Partition function of an Ising spin glass on a bipyramid over a 6-gon

Spins σ = ±1 on sites a to h have H = −ΣJσσ′ over 18 bonds.
J = 1: bc, cd, de, dh, fg, fh
J = −1: ab, ac, ad, ae, bh
J = 2: ef, eh, gh
J = −2: af, ag, bg, ch
Bound ln Z at kT = 2.

Bounds are rounded outwards (lower ones down, upper ones up), and the gaps between them come from the printed numbers.

As a trial state, keep only the tree af, bg, ch, de, ef, eh, gh. Correlations multiply along it, with t₁ = tanh(1/2) = 0.4621 and t₂ = tanh(1) = 0.7616, so the other bonds' J⟨σσ⟩ are: ab via fehg, −t₂⁵; ac via feh, −t₂⁴; ad via fe, t₁t₂²; ae via f, t₂²; ag via feh, 2t₂⁴; bc via gh, t₂³; bh via g, t₂²; cd via he, −t₁t₂²; dh via e, t₁t₂; fg via eh, t₂³; fh via e, t₂². Gibbs–Bogoliubov adds (t₁t₂ + 3t₂² + 2t₂³ + t₂⁴ − t₂⁵)/T to 8 ln 2 + 6 ln cosh(1) + ln cosh(1/2), so ln Z ≥ 9.795. Retuning the tree's correlations gives 10.687, with de moving most, to 0.85.

If a random tree contains each bond with probability ρ, then H is the mean of tree models with couplings J/ρ, and convexity bounds ln Z from above. With the three trees
ab, ae, af, cd, dh, fh, gh
ag, bc, bg, ch, de, eh, fg
ac, ad, af, bg, bh, ef, eh
equally likely, ln Z ≤ 8 ln 2 + (17/3) ln cosh(3/2) + (4/3) ln cosh(3) ≤ 13.472. Weighting all spanning trees by Π|J| makes ρ = |J| times the effective resistance: it runs from about 0.27 on fh to about 0.53 on bg. The unrounded values give 13.420.

Any n sites can hold Σρ ≤ n − 1, and within that limit the best ρ evens out |J|/ρ. The densest part is the whole graph, with Σ|J| = 25 for seven tree bonds. So ln Z ≤ 8 ln 2 + 7 ln cosh(25/14) ≤ 13.388, whatever the signs.

Splitting Z by the relative signs of some spins merges them into one, which feels the sum of their fields. Each line bounds one branch's ln Z with its own best ρ, after any constant ΣJσσ′/T among the merged spins.
a = h: field −2b − 3c + e − f; 7 ln 2 + 2 ln cosh(3/2) + 3 ln cosh(7/6) + ln cosh(1) ≤ 8.69492
a = −h: field c − 2d − 3e − 3f − 4g; 7 ln 2 + 3 ln cosh(13/6) + ln cosh(3/2) + 2 ln cosh(5/4) ≤ 11.43863
a = h = d: field −2b − 2c + 2e − f; 6 ln 2 + 5 ln cosh(13/10) ≤ 7.552
a = h = −d: field −2b − 4c − f; 6 ln 2 + ln cosh(2) + ln cosh(3/2) + 3 ln cosh(1) ≤ 7.641
a = −h = d: field 2c − 2e − 3f − 4g; −1 + 6 ln 2 + 3 ln cosh(2) + 2 ln cosh(5/4) ≤ 8.406
a = −h = −d: field −4e − 3f − 4g; 1 + 6 ln 2 + 3 ln cosh(7/3) + ln cosh(1) + ln cosh(1/2) ≤ 10.662
a = h = d = g: field −4b − 2c + 2e; 5 ln 2 + ln cosh(2) + ln cosh(3/2) + 2 ln cosh(1) ≤ 6.5138
a = h = d = −g: field −2c + 2e − 2f; 5 ln 2 + 2 ln cosh(3/2) + ln cosh(1) + ln cosh(1/2) ≤ 5.7306
a = h = −d = g: field −4b − 4c; 5 ln 2 + 2 ln cosh(9/4) + ln cosh(1) ≤ 7.0354
a = h = −d = −g: field −4c − 2f; 5 ln 2 + ln cosh(2) + 2 ln cosh(1) + ln cosh(1/2) ≤ 5.7785
a = −h = d = g: field −2b + 2c − 2e − 2f; −3 + 5 ln 2 + 2 ln cosh(3/2) + 2 ln cosh(5/4) ≤ 3.4482
a = −h = d = −g: field 2b + 2c − 2e − 4f; 1 + 5 ln 2 + 2 ln cosh(2) + 2 ln cosh(5/4) ≤ 8.3873
a = −h = −d = g: field −2b − 4e − 2f; −1 + 5 ln 2 + 2 ln cosh(2) + ln cosh(1) + ln cosh(1/2) ≤ 5.6697
a = −h = −d = −g: field 2b − 4e − 4f; 3 + 5 ln 2 + 2 ln cosh(5/2) + ln cosh(1) + ln cosh(1/2) ≤ 10.6468
The table sums Z over these branches and those of further splits, giving each its own retuned tree for the lower bound. The spins are picked greedily for the upper bound, in an untimed search. Gaps are relative to ln Z − 8 ln 2, which by enumeration is 5.242.
spins merged | ln Z ≥ | ln Z ≤ | gap | time
ah | 10.757 | 11.501 | 14% | 0.07 s
ahd | 10.782 | 10.843 | 1.2% | 0.1 s
ahdg | 10.785 | 10.804 | 0.36% | 0.1 s
ahdge | 10.786 | 10.792 | 0.11% | 0.1 s

Of twelve rings of 3 bonds, abg and cdh are frustrated; of 27 rings of 4 bonds, 12 are frustrated. Enumeration gives the levels −19 (×2), −17 (×2), −15 (×4), −13 (×2), … and ln Z = 10.787. Bethe's choice ρ = 1 gives 9.903, which the bounds already show to be too low. At other temperatures, without branching, ln Z is bounded as follows.
T | tree ≥ | exact | reweighted ≤
8 | 5.77 | 5.89 | 6.23
4 | 6.75 | 7.00 | 8.03
1 | 19.84 | 19.86 | 25.70
1/2 | 38.71 | 38.71 | 50.70